Lower bounds from spin-reflection positivity for an acyclic C₁₂H₁₄ hydrocarbon in the Pariser–Parr–Pople model

The molecule is C₁₂H₁₄, with the SMILES C=CC=CC=CC=C(C=C)C=C. Its 12 carbons, numbered in that order, have one π orbital each, and the 11 bonds are 1–2–…–10, 11–12 and 8–11. The Hamiltonian is H = −Σ tᵢⱼhᵢⱼ + U Σ nᵢ↑nᵢ↓ + Σ Vᵢⱼ(nᵢ − 1)(nⱼ − 1), where hᵢⱼ = Σσ (c†ᵢσ cⱼσ + h.c.) hops along a bond. The hopping tᵢⱼ is 2.2 eV on 2–3, 4–5, 6–7, 8–9 and 8–11, and 2.6 eV on the other bonds, with U = 11.13 eV. The geometry is idealized as flat, with bonds of 1.4 Å and 120° angles; 1–2–3–4, 2–3–4–5, 3–4–5–6, 4–5–6–7, 5–6–7–8, 6–7–8–9, 11–8–9–10 and 7–8–11–12 are trans. The last sum has each pair of atoms once. At r Å apart, Vᵢⱼ is the Mataga–Nishimoto form U/(1 + Ur/14.4) rounded to 0.01 eV, which at the shortest distances gives 5.35 eV at 1.40 Å, 3.87 eV at 2.425 Å and 3.52 eV at 2.80 Å.

E(M) is the lowest energy of this finite lattice model with 12 π electrons and Sᶻ = M, that is, with total spin at least M. We certify these energies and the spin gap.

Bounds are rounded outwards (lower ones down, upper ones up), unless marked ≈. Differences and percentages come from the printed numbers.

Atoms 1, 3, 5, 7, 9 and 11 form one sublattice, against six in the other, and we start from half the difference, M = 0. Exchange particles and holes for the down spins, with a sign on one sublattice. A state becomes a 924×924 matrix W, indexed by the occupations a of six up electrons and b of six down holes. H acts as L(W) = TW + WT + D∘W, where T is the spinless hopping, ∘ multiplies entries, and D(a, b) = ½Σᵢⱼ Vᵢⱼ(aᵢ − bᵢ)(aⱼ − bⱼ) with Vᵢᵢ = 11.13 eV. Moving one electron from atom 1 to 2 costs D = 11.13 − 5.35 = 5.78 eV. The matrix V has no eigenvalue below 4.63 eV, so the cross term −a·Vb is minus a Gram matrix.

Replacing a Hermitian W by |W| can't raise that term and changes no other, so some lowest state has W₀ ⪰ 0 (Lieb). If W ≻ 0 and L(W) ⪰ eW, then E(0) tr(W₀W) = tr(W₀L(W)) ≥ e tr(W₀W). This matrix form of Barta's bound needs only 924×924 factorizations for 853,776 amplitudes. The Hückel levels are ±4.891, ±4.294, ±3.294, ±2.600, ±2.017 and ±0.852 eV. W = 1 has L(W) = 2T, so the lowest six give e ≈ 2×(−17.948) = −35.896 eV. The best determinant found gives −18.67904 eV and a converged Lanczos vector −21.71373 eV. Errors below are measured from the latter, as shares of the correlation energy between the two, 3.03469 eV.

The matrix exp(−βT) is a projected spin-density-wave state, and multiplying its entries by exp(−gD), a Jastrow factor, keeps it positive (β and g are in 1/eV). With tr W² = 1 and δ = 10⁻⁷ added to the diagonal, the largest e and the Rayleigh quotient bracket E(0) (a dash is below −100):

β | g = 0 | g = 0.02 | g = 0.05 | g = 0.07 | g = 0.1
0.15 | [−25.9, −14.9] | [−26.6, −14.0] | [−27.6, −12.5] | [−28.3, −11.5] | [−29.2, −10.1]
0.3 | [−67, −19.1] | [−28.3, −19.1] | [−23.8, −18.4] | [−24.6, −17.7] | [−25.7, −16.3]
0.4 | [–, −19.5] | [−63, −20.0] | [−23.1, −20.0] | [−23.3, −19.6] | [−24.5, −18.6]
0.7 | [–, −18.6] | [–, −19.9] | [−47, −21.05] | [−28.0, −21.31] | [−24.4, −21.05]
1.5 | [–, −17.7] | [–, −19.2] | [−78, −20.6] | [−58, −21.21] | [−44, −21.32]
3 | [–, −17.5] | [–, −19.0] | [–, −20.5] | [–, −21.10] | [–, −21.25]

The best lower bound here, at β = 0.4 and g = 0.05, errs by 46%, and the best upper bound, at β = 1.5 and g = 0.1, by 13%. The latter state's own lower bound is worse than that of W = 1. Lanczos vectors grown from W = 1 needn't be positive, so δ is tuned for their lower bounds.

steps | least eigenvalue of W | δ | E(0) ≥ | error | E(0) ≤ | error
4 | −0.04 | 0.1 | −28.13 | 211% | −16.868 | 160%
8 | −0.01 | 0.1 | −24.65 | 97% | −21.003 | 23%
12 | −0.009 | 0.1 | −28.14 | 212% | −21.661 | 1.7%
16 | −6×10⁻⁴ | 0.01 | −26.15 | 146% | −21.7103 | 0.11%
24 | −2×10⁻⁵ | 3×10⁻⁴ | −23.61 | 62% | −21.71372 | 0.00033%

After 87 Lanczos steps, W's eigenvalues begin 0.819, 0.279, 0.234, 0.202 and 0.195, and 46 of the 924 are below 10⁻⁷. With δ = 10⁻⁹ it proves −21.71375 ≤ E(0) ≤ −21.71373 eV, in 11 s. Other sectors go the same way.

M | size of W | free electrons | E(M) ≥ | E(M) ≤ | E(M) − E(M − 1)
0 | 924 | −35.896 | −21.7138 | −21.7137 | –
1 | 792 | −34.192 | −20.3356 | −20.3355 | [1.3781, 1.3783]
2 | 495 | −30.158 | −17.7143 | −17.7142 | [2.6212, 2.6214]
3 | 220 | −24.958 | −14.6049 | −14.6048 | [3.1093, 3.1095]
4 | 66 | −18.370 | −10.6119 | −10.6118 | [3.9929, 3.9931]
5 | 12 | −9.782 | −5.6589 | −5.6588 | [4.9529, 4.9531]
6 | 1 | 0.000 | 0.0000 | 0.0000 | [5.6588, 5.6589]

So the ground state is a singlet, and the lowest state of higher spin is 1.3781 to 1.3783 eV above it, against 1.704 eV for free electrons.